# Selected configuration interaction with a rigorous bound on everything left out: 5 electrons in 4 orbitals of NO at 1.02 Å

NO, with its nuclei 1.02 Å apart along z. We keep 5 electrons in 4 localized ROHF/cc-pVDZ orbitals of the doublet, and freeze the other 10. Filled in the mean field: 1 = sp(O), 2 = πy(N–O). Half filled: 3 = πx*(N–O). Empty: 4 = πy*(N–O). The exchange integrals (pq|pq) listed below are rounded up, to keep the repulsion positive.

H = Σ h_pq E_pq + ½ Σ (pq|rs) (E_pq E_rs − δ_qr E_ps), where E_pq = a†_p↑ a_q↑ + a†_p↓ a_q↓. It is defined by these rounded integrals, in units of 5 millihartree, with h_pq = h_qp and (pq|rs) = (qp|rs) = (rs|pq). Any others are zero.
h11 = −693, h22 = −610, h33 = −464, h44 = −473, h24 = 76
(11|11) = 181, (11|22) = 121, (11|33) = 99, (11|44) = 107, (22|22) = 130, (22|33) = 106, (22|44) = 121, (33|33) = 117, (33|44) = 113, (44|44) = 130
(12|12) = 12, (13|13) = 10, (14|14) = 11, (23|23) = 3, (24|24) = 35, (34|34) = 5
(11|24) = −39, (22|24) = −14, (33|24) = 5, (44|24) = 6
(12|14) = −11, (23|34) = 1

Proved bounds are rounded outwards, and the gaps between them come from the printed numbers. Means, estimates and other approximate numbers below are rounded one at a time, so a list of them can miss its exact total in the last digit, and one that shows as zero may just be small.

Let E be the lowest energy of 5 electrons with total spin 1/2. Diagonalizing H among a few configurations gives an upper bound, and second-order perturbation theory estimates what the others add. The aim is to turn that estimate into a lower bound, without using any matrix element between two of the others. Write n1 = E_11, T12 = E_12 + E_21 and so on.

## A cheap bound that depends only on the occupations

Let δn = n − (2, 2, 1, 0), and let X_pq be δn_p for p = q and T_pq for p < q. Let W = ½ Σ (pq|rs) X_pq X_rs, summed over p ≤ q and r ≤ s. Then H − W is a one-electron operator, which is h plus the mean field's Hartree potential, less its Hartree energy and the self-interaction ½ Σ (pr|rq) E_pq:
H − W = −1957 − 97 δn1 − 92 δn2 − 4.5 δn3 + 5.5 δn4 − 16 T24
Completing the square on each T in W leaves a screened repulsion between the δn alone. Rounded, with its diagonal lowered until an exact Cholesky factorization shows that W − W′ is a sum of squares, it is
W′ = 68.5 δn1² + 61.5 δn2² + 57.5 δn3² + 64 δn4² + 105 δn1 δn2 + 105 δn1 δn3 + 114 δn1 δn4 + 108 δn2 δn3 + 123 δn2 δn4 + 112 δn3 δn4
Squaring a_p ± a_q and its adjoint shows that ±T_pq is at most n_p + n_q, at most 4 − n_p − n_q, and so at most 2. Bound each T in H − W by the first of these if the mean field puts fewer than two electrons in p and q, by the second if it puts more, and otherwise by 2. Then H ≥ M, where
M = −1989 − 97 δn1 − 92 δn2 − 4.5 δn3 + 5.5 δn4 + W′

From here on, write the occupations in a row, and measure energies from that of the mean-field determinant 2210, which is −1902. M is −87 there, so it is a poor bound by itself. But it is positive for most occupations, and only two of the 16 ways to occupy the orbitals with this spin have M ≤ 0:
2210: −87, 2201: −67.5

## Completing the square on the coupling

Let P project on some chosen occupations, with all their spin couplings, and Q on the rest. Take an energy L below the M of all the rest, and let D = Q (M − L) Q and C = Q H P. Then
H − L = (D + C)† D⁻¹ (D + C) + Q (H − M) Q + [P (H − L) P − C† D⁻¹ C].
The first two terms are nonnegative, so E ≥ L whenever the small matrix in brackets is. That matrix is second-order perturbation theory, with M in its denominators in place of the true energies. In each round below, the matrix in brackets was checked to be positive in exact arithmetic, and the upper bound, which is the lowest eigenvalue of PHP rounded up, was checked too. We stop if the two bounds differ by less than 1 millihartree plus 12% of the upper bound's size. Start with P as the occupations just listed.

## Round 1

P has two states. The upper bound is 0.00, and the highest L that works is −10.24. The lowest eigenvector x of the matrix in brackets has its main weights of about 1.00 on 2210.
For the main occupations outside P, the table shows the length v of the part of Hx that has them, the mean energy H̄ of that part, and how much it lowers the energy of x in perturbation theory and in the bound. The table has up to ten of them, those for which its last column is largest.

| occupations | v | H̄ | M | v²/(H̄ − L) | v²/(M − L) |
| --- | --- | --- | --- | --- | --- |
| 2111 | 1.41 | 94.0 | 13 | 0.02 | 0.09 |
| 2012 | 35.00 | 232.0 | 118 | 5.06 | 9.55 |
| 0212 | 11.00 | 376.0 | 192 | 0.31 | 0.60 |

Summed over everything outside P, with unrounded values, the energy of x is lowered by about 5.39 in perturbation theory and by 10.24 in the bound.
In the table, the difference is largest for 2012, so move that into P.

## Round 2

P has three states. The upper bound is −5.16, and the highest L that works is −6.97. The lowest eigenvector x of the matrix in brackets has its main weights of about 0.97 on 2210 and 0.03 on 2012.

| occupations | v | H̄ | M | v²/(H̄ − L) | v²/(M − L) |
| --- | --- | --- | --- | --- | --- |
| 2111 | 5.68 | 137.3 | 13 | 0.22 | 1.62 |
| 0212 | 8.74 | 376.0 | 192 | 0.20 | 0.38 |

Summed over everything outside P, with unrounded values, the energy of x is lowered by about 0.42 in perturbation theory and by 2.00 in the bound.
In the table, the difference is largest for 2111, so move that into P.

## Round 3

P has five states. The upper bound is −5.34, and the highest L that works is −5.82. The lowest eigenvector x of the matrix in brackets has its main weights of about 0.98 on 2210 and 0.02 on 2012.

Summed over everything outside P, with unrounded values, the energy of x is lowered by about 0.25 in perturbation theory and by 0.47 in the bound.
The two bounds are now close, so stop here.

## Result

So −1907.82 ≤ E ≤ −1907.34 is proved for this Hamiltonian. The window is 0.48 wide (about 2.4 millihartree), against the 5.34 by which the upper bound lies below the mean-field determinant. Diagonalizing in floating point gives E ≈ −1907.59, which isn't part of the proof.

# The same method for one empty orbital and three lone pairs of chlorocarbene

Chlorocarbene (CHCl, SMILES [CH]Cl). It lies in the xy plane. We keep 6 electrons in 5 localized RHF/cc-pVDZ orbitals, and freeze the other 18. Filled in the mean field: 1 = s(Cl), 2 = pz(Cl), 3 = p(Cl). Empty: 4 = pz(C), 5 = outer dxz(Cl). Outer orbitals lie beyond the valence shells. The exchange integrals (pq|pq) listed below are rounded up, to keep the repulsion positive.

H = Σ h_pq E_pq + ½ Σ (pq|rs) (E_pq E_rs − δ_qr E_ps), where E_pq = a†_p↑ a_q↑ + a†_p↓ a_q↓. It is defined by these rounded integrals, in units of 5 millihartree, with h_pq = h_qp and (pq|rs) = (qp|rs) = (rs|pq). Any others are zero.
h11 = −682, h22 = −557, h33 = −573, h44 = −332, h55 = −403, h24 = 64, h25 = −1, h45 = 1
(11|11) = 126, (11|22) = 97, (11|33) = 105, (11|44) = 57, (11|55) = 109, (22|22) = 98, (22|33) = 91, (22|44) = 68, (22|55) = 102, (33|33) = 107, (33|44) = 60, (33|55) = 107, (44|44) = 113, (44|55) = 62, (55|55) = 119
(12|12) = 17, (13|13) = 21, (14|14) = 4, (15|15) = 11, (23|23) = 6, (24|24) = 11, (25|25) = 17, (34|34) = 1, (35|35) = 19, (45|45) = 3
(11|24) = −18, (22|24) = −12, (33|24) = −12, (44|24) = 16, (55|24) = −16
(12|14) = −7, (12|35) = 15, (13|25) = 15, (13|45) = −6, (14|35) = −6, (15|23) = 7, (15|34) = −3, (23|34) = −2, (25|45) = −6

Let E be the lowest energy of 6 electrons with total spin 0.

## A cheap bound that depends only on the occupations

Let δn = n − (2, 2, 2, 0, 0), and let X_pq be δn_p for p = q and T_pq for p < q. Let W = ½ Σ (pq|rs) X_pq X_rs, summed over p ≤ q and r ≤ s. Then H − W is a one-electron operator, which is h plus the mean field's Hartree potential, less its Hartree energy and the self-interaction ½ Σ (pr|rq) E_pq:
H − W = −2272 − 115.5 δn1 − 59.5 δn2 − 44 δn3 − 28 δn4 + 148.5 δn5 − 14.5 T24 − T25 + T45
Completing the square on each T in W leaves a screened repulsion between the δn alone. Rounded, with its diagonal lowered until an exact Cholesky factorization shows that W − W′ is a sum of squares, it is
W′ = 47.5 δn1² + 41.5 δn2² + 46 δn3² + 44 δn4² + 47 δn5² + 77 δn1 δn2 + 85 δn1 δn3 + 83 δn1 δn4 + 83 δn1 δn5 + 78 δn2 δn3 + 85 δn2 δn4 + 85 δn2 δn5 + 77 δn3 δn4 + 90 δn3 δn5 + 85 δn4 δn5
Squaring a_p ± a_q and its adjoint shows that ±T_pq is at most n_p + n_q, at most 4 − n_p − n_q, and so at most 2. Bound each T in H − W by the first of these if the mean field puts fewer than two electrons in p and q, by the second if it puts more, and otherwise by 2. Then H ≥ M, where
M = −2303 − 115.5 δn1 − 59.5 δn2 − 44 δn3 − 29 δn4 + 147.5 δn5 + W′

From here on, write the occupations in a row, and measure energies from that of the mean-field determinant 22200, which is −2209. M is −94 there, so it is a poor bound by itself. But it is positive for most occupations, and only six of the 45 ways to occupy the orbitals with this spin have M ≤ 0:
22200: −94, 22110: −66, 22020: −12, 21210: −63, 21120: −31, 20220: −31

## Completing the square on the coupling

In each round below, the matrix in brackets was checked to be positive in exact arithmetic, and the upper bound, which is the lowest eigenvalue of PHP rounded up, was checked too. Start with P as the occupations just listed.

## Round 1

P has six states. The upper bound is −0.56, and the highest L that works is −3.48. The lowest eigenvector x of the matrix in brackets has its main weights of about 1.00 on 22200.

| occupations | v | H̄ | M | v²/(H̄ − L) | v²/(M − L) |
| --- | --- | --- | --- | --- | --- |
| 22002 | 18.97 | 410.0 | 301 | 0.87 | 1.18 |
| 21201 | 1.40 | 224.0 | 116.5 | 0.01 | 0.02 |
| 21012 | 0.31 | 483.0 | 334 | 0.00 | 0.00 |
| 20202 | 16.68 | 427.0 | 334 | 0.65 | 0.82 |
| 20022 | 1.00 | 609.0 | 368 | 0.00 | 0.00 |
| 12111 | 10.71 | 379.5 | 205.5 | 0.30 | 0.55 |
| 11121 | 1.15 | 548.8 | 234.5 | 0.00 | 0.01 |
| 02220 | 3.26 | 443.0 | 113 | 0.02 | 0.09 |
| 02202 | 10.98 | 583.0 | 478 | 0.21 | 0.25 |
| 00222 | 0.56 | 802.0 | 517 | 0.00 | 0.00 |

Summed over everything outside P, with unrounded values, the energy of x is lowered by about 2.06 in perturbation theory and by 2.92 in the bound.
In the table, the difference is largest for 22002, 20202, 12111 and 02220, so move those into P.

## Round 2

P has eleven states. The upper bound is −2.38, and the highest L that works is −2.63. The lowest eigenvector x of the matrix in brackets has its main weights of about 0.99 on 22200.

Summed over everything outside P, with unrounded values, the energy of x is lowered by about 0.19 in perturbation theory and by 0.25 in the bound.
The two bounds are now close, so stop here.

## Result

So −2211.63 ≤ E ≤ −2211.38 is proved for this Hamiltonian. The window is 0.25 wide (about 1.3 millihartree), against the 2.38 by which the upper bound lies below the mean-field determinant. Diagonalizing in floating point gives E ≈ −2211.57, which isn't part of the proof.

# The same method for one C–H σ bond and one Zn–C σ bond of dimethylzinc with its C1–Zn and Zn–C3 bonds stretched to 2.35 Å

Dimethylzinc (C₂H₆Zn, SMILES C[Zn]C, with its heavy atoms numbered from the left), with its C1–Zn and Zn–C3 bonds stretched from 2.04 to 2.35 Å. Bond lengths in Å: C3–H9 1.09. We keep 4 electrons in 4 localized RHF/def2-SVP orbitals, and freeze the other 44. Filled in the mean field: 1 = σ(C3–H9), 2 = σ(Zn–C3). Empty: 3 = σ*(Zn–C3), 4 = σ*(C3–H9). The exchange integrals (pq|pq) listed below are rounded up, to keep the repulsion positive.

H = Σ h_pq E_pq + ½ Σ (pq|rs) (E_pq E_rs − δ_qr E_ps), where E_pq = a†_p↑ a_q↑ + a†_p↓ a_q↓. It is defined by these rounded integrals, in units of 5 millihartree, with h_pq = h_qp and (pq|rs) = (qp|rs) = (rs|pq). Any others are zero.
h11 = −407, h22 = −323, h33 = −219, h44 = −236, h12 = −25, h13 = 7, h14 = −26, h23 = 57, h24 = −9, h34 = 9
(11|11) = 137, (11|22) = 74, (11|33) = 69, (11|44) = 126, (22|22) = 97, (22|33) = 86, (22|44) = 76, (33|33) = 81, (33|44) = 72, (44|44) = 126
(12|12) = 4, (13|13) = 3, (14|14) = 31, (23|23) = 22, (24|24) = 4, (34|34) = 4
(11|12) = 4, (11|13) = −1, (11|14) = −1, (11|23) = −22, (11|24) = 5, (22|12) = 4, (22|13) = −4, (22|14) = 15, (22|23) = −16, (22|24) = 1, (33|12) = 3, (33|13) = −3, (33|14) = 15, (33|23) = −14, (33|34) = 1, (44|12) = 2, (44|13) = −1, (44|14) = −1, (44|23) = −24, (44|24) = 3, (44|34) = 1
(12|13) = −3, (12|14) = 2, (12|23) = −2, (12|24) = 3, (12|34) = −3, (13|14) = −1, (13|23) = 1, (13|24) = −2, (13|34) = 3, (14|23) = −9, (14|24) = −1, (14|34) = 1, (23|34) = −1, (24|34) = −3

Let E be the lowest energy of 4 electrons with total spin 0.

## A cheap bound that depends only on the occupations

Let δn = n − (2, 2, 0, 0), and let X_pq be δn_p for p = q and T_pq for p < q. Let W = ½ Σ (pq|rs) X_pq X_rs, summed over p ≤ q and r ≤ s. Then H − W is a one-electron operator, which is h plus the mean field's Hartree potential, less its Hartree energy and the self-interaction ½ Σ (pr|rq) E_pq:
H − W = −998 − 72.5 δn1 − 44.5 δn2 + 36 δn3 + 85.5 δn4 − 13 T12 − 0.5 T13 − T23 + 0.5 T24 + 8.5 T34
Completing the square on each T in W leaves a screened repulsion between the δn alone. Rounded, with its diagonal lowered until an exact Cholesky factorization shows that W − W′ is a sum of squares, it is
W′ = 50 δn1² + 31.5 δn2² + 26 δn3² + 41.5 δn4² + 57 δn1 δn2 + 56 δn1 δn3 + 91 δn1 δn4 + 56 δn2 δn3 + 51 δn2 δn4 + 51 δn3 δn4
Squaring a_p ± a_q and its adjoint shows that ±T_pq is at most n_p + n_q, at most 4 − n_p − n_q, and so at most 2. Bound each T in H − W by the first of these if the mean field puts fewer than two electrons in p and q, by the second if it puts more, and otherwise by 2. Then H ≥ M, where
M = −1002 − 59.5 δn1 − 31.5 δn2 + 27.5 δn3 + 77 δn4 + W′

From here on, write the occupations in a row, and measure energies from that of the mean-field determinant 2200, which is −938. M is −64 there, so it is a poor bound by itself. But it is positive for most occupations, and only two of the 19 ways to occupy the orbitals with this spin have M ≤ 0:
2200: −64, 2110: −3.5

## Completing the square on the coupling

In each round below, the matrix in brackets was checked to be positive in exact arithmetic, and the upper bound, which is the lowest eigenvalue of PHP rounded up, was checked too. Start with P as the occupations just listed.

## Round 1

P has two states. The upper bound is 0.00, and the highest L that works is −12.91. The lowest eigenvector x of the matrix in brackets has its main weights of about 1.00 on 2200.

| occupations | v | H̄ | M | v²/(H̄ − L) | v²/(M − L) |
| --- | --- | --- | --- | --- | --- |
| 2020 | 22.02 | 174.0 | 60 | 2.59 | 6.65 |
| 2002 | 3.96 | 357.0 | 241 | 0.04 | 0.06 |
| 1210 | 0.14 | 129.0 | 43 | 0.00 | 0.00 |
| 1120 | 1.44 | 214.0 | 100.5 | 0.01 | 0.02 |
| 1111 | 16.37 | 297.8 | 134.5 | 0.86 | 1.82 |
| 1102 | 1.41 | 309.0 | 201.5 | 0.01 | 0.01 |
| 0220 | 3.04 | 332.0 | 190 | 0.03 | 0.05 |
| 0211 | 1.43 | 308.0 | 184 | 0.01 | 0.01 |
| 0202 | 31.00 | 339.0 | 211 | 2.73 | 4.29 |
| 0112 | 0.26 | 446.0 | 273.5 | 0.00 | 0.00 |

Summed over everything outside P, with unrounded values, the energy of x is lowered by about 6.28 in perturbation theory and by 12.91 in the bound.
In the table, the difference is largest for 2020, 1111 and 0202, so move those into P.

## Round 2

P has six states. The upper bound is −6.10, and the highest L that works is −6.39. The lowest eigenvector x of the matrix in brackets has its main weights of about 0.97 on 2200.

Summed over everything outside P, with unrounded values, the energy of x is lowered by about 0.18 in perturbation theory and by 0.28 in the bound.
The two bounds are now close, so stop here.

## Result

So −944.39 ≤ E ≤ −944.10 is proved for this Hamiltonian. The window is 0.29 wide (about 1.4 millihartree), against the 6.1 by which the upper bound lies below the mean-field determinant. Diagonalizing in floating point gives E ≈ −944.29, which isn't part of the proof.

# The same method for 7 electrons in 5 orbitals of the radical CC1CN1[O]

The radical C₃H₆NO (SMILES CC1CN1[O], with its heavy atoms numbered from the left). Bond lengths in Å: N–O 1.26. We keep 7 electrons in 5 localized ROHF/6-31G orbitals of the doublet, and freeze the other 32. Filled in the mean field: 1 = s(O), 2 = π(N–O), 3 = p(O). Half filled: 4 = π*(N–O). Empty: 5 = outer p(O). Outer orbitals lie beyond the valence shells. The exchange integrals (pq|pq) listed below are rounded up, to keep the repulsion positive.

H = Σ h_pq E_pq + ½ Σ (pq|rs) (E_pq E_rs − δ_qr E_ps), where E_pq = a†_p↑ a_q↑ + a†_p↓ a_q↓. It is defined by these rounded integrals, in units of 5 millihartree, with h_pq = h_qp and (pq|rs) = (qp|rs) = (rs|pq). Any others are zero.
h11 = −914, h22 = −648, h33 = −819, h44 = −734, h55 = −476, h12 = −15, h14 = −3, h24 = 119, h25 = −1, h35 = 162, h45 = 1
(11|11) = 172, (11|22) = 82, (11|33) = 148, (11|44) = 129, (11|55) = 121, (22|22) = 119, (22|33) = 86, (22|44) = 98, (22|55) = 76, (33|33) = 155, (33|44) = 123, (33|55) = 126, (44|44) = 124, (44|55) = 103, (55|55) = 111
(12|12) = 6, (13|13) = 27, (14|14) = 22, (15|15) = 8, (23|23) = 3, (24|24) = 29, (25|25) = 2, (34|34) = 6, (35|35) = 30, (45|45) = 3
(11|12) = −1, (11|24) = −35, (11|35) = −38, (22|12) = 2, (22|24) = 16, (22|35) = −13, (33|12) = 2, (33|24) = −29, (33|35) = −40, (44|12) = 1, (44|14) = 1, (44|24) = −19, (44|35) = −30, (55|12) = 1, (55|24) = −21, (55|35) = −27
(12|14) = −10, (12|24) = −1, (12|35) = −1, (13|15) = −7, (13|23) = 2, (13|25) = −1, (14|24) = 2, (15|23) = −1, (23|34) = −3, (23|45) = 1, (24|35) = 12, (25|34) = 1, (25|45) = −1, (34|45) = −2

Let E be the lowest energy of 7 electrons with total spin 1/2.

## A cheap bound that depends only on the occupations

Let δn = n − (2, 2, 2, 1, 0), and let X_pq be δn_p for p = q and T_pq for p < q. Let W = ½ Σ (pq|rs) X_pq X_rs, summed over p ≤ q and r ≤ s. Then H − W is a one-electron operator, which is h plus the mean field's Hartree potential, less its Hartree energy and the self-interaction ½ Σ (pr|rq) E_pq:
H − W = −3285 − 98.5 δn1 − 55.5 δn2 − 28.5 δn3 − 2 δn4 + 196 δn5 − 10.5 T12 − 2 T14 + 12.5 T24 − T25 − 12 T35 + T45
Completing the square on each T in W leaves a screened repulsion between the δn alone. Rounded, with its diagonal lowered until an exact Cholesky factorization shows that W − W′ is a sum of squares, it is
W′ = 52 δn1² + 46 δn2² + 46.5 δn3² + 45.5 δn4² + 40.5 δn5² + 85 δn1 δn2 + 88 δn1 δn3 + 86 δn1 δn4 + 79 δn1 δn5 + 79 δn2 δn3 + 91 δn2 δn4 + 73 δn2 δn5 + 79 δn3 δn4 + 84 δn3 δn5 + 73 δn4 δn5
Squaring a_p ± a_q and its adjoint shows that ±T_pq is at most n_p + n_q, at most 4 − n_p − n_q, and so at most 2. Bound each T in H − W by the first of these if the mean field puts fewer than two electrons in p and q, by the second if it puts more, and otherwise by 2. Then H ≥ M, where
M = −3326.5 − 86 δn1 − 32.5 δn2 − 28.5 δn3 + 11.5 δn4 + 195 δn5 + W′

From here on, write the occupations in a row, and measure energies from that of the mean-field determinant 22210, which is −3215. M is −111.5 there, so it is a poor bound by itself. But it is positive for most occupations, and only four of the 30 ways to occupy the orbitals with this spin have M ≤ 0:
22210: −111.5, 22120: −58.5, 21220: −67, 12220: −2.5

## Completing the square on the coupling

In each round below, the matrix in brackets was checked to be positive in exact arithmetic, and the upper bound, which is the lowest eigenvalue of PHP rounded up, was checked too. Start with P as the occupations just listed.

## Round 1

P has four states. The upper bound is −0.02, and the highest L that works is −4.73. The lowest eigenvector x of the matrix in brackets has its main weights of about 1.00 on 22210.

| occupations | v | H̄ | M | v²/(H̄ − L) | v²/(M − L) |
| --- | --- | --- | --- | --- | --- |
| 22201 | 1.00 | 221.0 | 85 | 0.00 | 0.01 |
| 22111 | 4.53 | 255.2 | 115 | 0.08 | 0.17 |
| 22012 | 29.94 | 497.0 | 347.5 | 1.79 | 2.54 |
| 21211 | 1.46 | 275.7 | 129.5 | 0.01 | 0.02 |
| 21202 | 1.19 | 514.0 | 352 | 0.00 | 0.00 |
| 21121 | 17.91 | 330.4 | 159.5 | 0.96 | 1.95 |
| 21022 | 1.91 | 547.0 | 392 | 0.01 | 0.01 |
| 20212 | 2.06 | 630.0 | 397.5 | 0.01 | 0.01 |
| 12022 | 0.48 | 607.0 | 462.5 | 0.00 | 0.00 |
| 02212 | 7.98 | 672.0 | 504.5 | 0.09 | 0.13 |

Summed over everything outside P, with unrounded values, the energy of x is lowered by about 2.94 in perturbation theory and by 4.84 in the bound.
In the table, the difference is largest for 22012 and 21121, so move those into P.

## Round 2

P has seven states. The upper bound is −2.59, and the highest L that works is −2.97. The lowest eigenvector x of the matrix in brackets has its main weights of about 0.99 on 22210.

Summed over everything outside P, with unrounded values, the energy of x is lowered by about 0.20 in perturbation theory and by 0.38 in the bound.
The two bounds are now close, so stop here.

## Result

So −3217.97 ≤ E ≤ −3217.59 is proved for this Hamiltonian. The window is 0.38 wide (about 1.9 millihartree), against the 2.59 by which the upper bound lies below the mean-field determinant. Diagonalizing in floating point gives E ≈ −3217.79, which isn't part of the proof.